Weighted clusters for the transverse-field Ising antiferromagnet on the kagome lattice, h = 0.8

Spins 1/2 with Pauli matrices X, Y, Z sit on the infinite kagome lattice (3.6.3.6). Its 2D cell has three sites (A1 to A3), and A2(0,1) is A2 shifted by (0,1) cells. Each cell's six bonds are equivalent, with J = 1: A1–A2, A1–A2(0,1), A1–A3, A1–A3(−1,1), A2–A3, A2–A3(−1,0).
H = Σ J ZᵢZⱼ − h Σ Xᵢ counts each bond once, with h = 0.8. Bound the ground-state energy per site, e.

Bounds are rounded outwards (lower ones down, upper ones up). Unless stated otherwise, gaps and percentages come from the printed numbers.

Let z be the mean of ⟨ZZ⟩ over the bonds and x that of ⟨X⟩ over the sites. Then e = 2z − 0.8 x. A site's X term anticommutes with its half of its bonds, of norm 2. Their squares add, so e ≥ −√(0.8² + 2²) ≥ −2.1541.

Any state bounds e from above. These repeat a unit along the given cell vectors, perhaps with commuting or disjoint gates on top, so that interval arithmetic can evaluate them on the infinite lattice.
optimized unit | repeated by | e ≤
three unentangled spins | (1,0) (0,1) | −1.04 + 10⁻⁶
three spins with 6 commuting gates exp(−iθSᶻSᶻ), one a bond, in local axes | (1,0) (0,1) | −1.1141
one 15-site cluster | (2,−3) (1,1) | −1.1094
one 12-site cluster joined by two 4-site gates | (2,0) (0,2) | −1.1541

For Anderson's cluster bound, spread one cell's total couplings, 6 for z and −2.4 for x, over the matching terms in a cluster, to make an operator W. Averaged over its symmetry copies, ⟨W⟩ = 3e in the ground state, so e ≥ λ/3 for its lowest eigenvalue λ. The weights can be tuned, and other terms added with weights that cancel over equivalent places, since neither changes that average. These are six of 45 clusters tried with tuned weights, each the best trade-off of bound and simplicity in its size range, except II, picked as a weaker contrast:
I, A1 with its four neighbours: A1, A2, A3, A2(0,1), A3(−1,1)
II, a hexagon: A1, A3, A2(1,0), A1(1,0), A3(0,1), A2(0,1)
III, a triangle with four of its six neighbours: A1, A2, A3, A1(1,−1), A3(−1,1), A2(1,0), A2(0,1)
IV, a triangle with its six neighbours: A1, A2, A3, A1(0,−1), A2(1,0), A2(0,1), A3(−1,0), A1(1,−1), A3(−1,1)
V, a triangle with its six neighbours and two further sites: A1, A2, A3, A1(1,−1), A3(−1,1), A2(1,0), A2(0,1), A1(0,−1), A3(−1,0), A2(1,−1), A2(−1,1)
VI, A1 with its four neighbours and eight further sites: A1, A2, A3, A2(0,1), A3(−1,1), A2(1,0), A3(−1,0), A3(0,1), A2(−1,1), A1(0,1), A1(0,−1), A1(1,−1), A1(−1,1)

The table has certified lower bounds on e, with the number of free weights in brackets. The gap is from a row's best bound to the best trial state's energy, relative to that energy's magnitude, 1.1541.
cluster | sites | bonds | equal weights | tuned weights | added pair terms | added three-site terms | gap | seconds
I | 5 | 6 | −1.2439 | −1.2112 (2) | −1.1957 (4) | −1.1946 (6) | 3.5% | 0.1
II | 6 | 6 | −2.0812 | none free | none free | none free | 80% | <0.1
III | 7 | 9 | −1.2351 | −1.1936 (7) | −1.1805 (21) | −1.1794 (69) | 2.2% | 0.9
IV | 9 | 12 | −1.2302 | −1.1841 (3) | −1.1795 (7) | −1.1789 (23) | 2.1% | 1
V | 11 | 14 | −1.3041 | −1.1835 (12) | −1.1760 (68) | not run | 1.9% | 24
VI | 13 | 18 | −1.2250 | −1.1779 (7) | −1.1726 (45) | not run | 1.6% | 29
On VI, tuned weights close 66% of the gap from −1.2250 and added pair terms 7.5%. The 5 sites of I beat the 6 of II by 0.8866.

Number the sites of IV from 1 to 9. Each row's terms share its weight evenly.
for | terms | equal weight | mean in a ground state of that W | tuned weight
z | 1–2, 1–3, 2–3 | 1.5 | −0.305 | 3.1
z | 1–6, 1–9, 2–4, 2–7, 3–5, 3–8 | 3 | −0.321 | 2.25
z | 4–7, 5–8, 6–9 | 1.5 | −0.249 | 0.65
x | 1, 2, 3 | −0.8 | 0.688 | −2.26
x | 4, 5, 6, 7, 8, 9 | −1.6 | 0.840 | −0.14
Equal weights let z be −0.321 on 1–6 but −0.249 on the equivalent 4–7. Tuning gives these two terms the weights 0.38 and 0.22, and both means become −0.287 in a mixture of the tuned W's lowest states. With these rounded weights, interval Cholesky factorization proves W ≥ −3.5522, so e ≥ −1.1841.

That optimum still tells apart operators that the lattice makes equivalent. Added terms equalize the sets (a) and (b) in turn.
set | added terms | mean just before its turn | weight
(a) | Y₁Y₂, Y₁Y₃, Y₂Y₃ | 0.272 | −0.17
(a) | Y₁Y₆, Y₁Y₉, Y₂Y₇, Y₂Y₄, Y₃Y₅, Y₃Y₈ | 0.258 | −0.01
(a) | Y₄Y₇, Y₆Y₉, Y₅Y₈ | 0.510 | 0.18
(b) | X₁X₂, X₁X₃, X₂X₃ | 0.648 | 0.09
(b) | X₁X₆, X₁X₉, X₂X₇, X₂X₄, X₃X₅, X₃X₈ | 0.648 | 0.07
(b) | X₄X₇, X₆X₉, X₅X₈ | 0.636 | −0.16
The five earlier weights are now 2.42, 2.7, 0.88, −2.25, −0.15. With this rounding, W ≥ −3.5402, so e ≥ −1.1801, a gain of 0.004. With unrounded weights, the two steps bring 92% and 8% of the gain. The table's −1.1795 comes from a separate certificate, with the weights tuned to seven decimals.

The best lower bound is the table's entry for VI with added pair terms, whose certificate isn't printed. So −1.1726 ≤ e ≤ −1.1541, which is 0.1141 to 0.1326 below the unentangled state's −1.04. Diagonalizing 12 sites with periods (2,−2) (1,1) gives an uncertified −1.1745, which the lower bound rules out for the infinite lattice.
uncertified mean | optimum of cluster VI | best trial state | difference × coefficient in e
z | −0.2826 | −0.2679 | 0.0294
x | 0.7593 | 0.7729 | −0.0109
The last column adds up to 0.0185, which is cluster VI's gap.

Retuning cluster V, without added terms, at other values of h gives these bounds, beside its uncertified means:
h | e ≥ | z | x
0.2 | −0.7747 | −0.33 | 0.58
0.4 | −0.8987 | −0.32 | 0.65
0.6 | −1.0357 | −0.30 | 0.71
1 | −1.3403 | −0.27 | 0.80
1.2 | −1.5043 | −0.25 | 0.84
1.6 | −1.8489 | −0.22 | 0.88
Used as a trial state at another h, the original ground state has energy e + (−x)(h − 0.8), which can't be below that row's bound. Since e ≤ −1.1541, h = 1.6 gives x ≤ (−1.8489 + 1.1541)/(−0.8) ≤ 0.869 and h = 0.4 gives x ≥ (−0.8987 + 1.1541)/0.4 ≥ 0.638.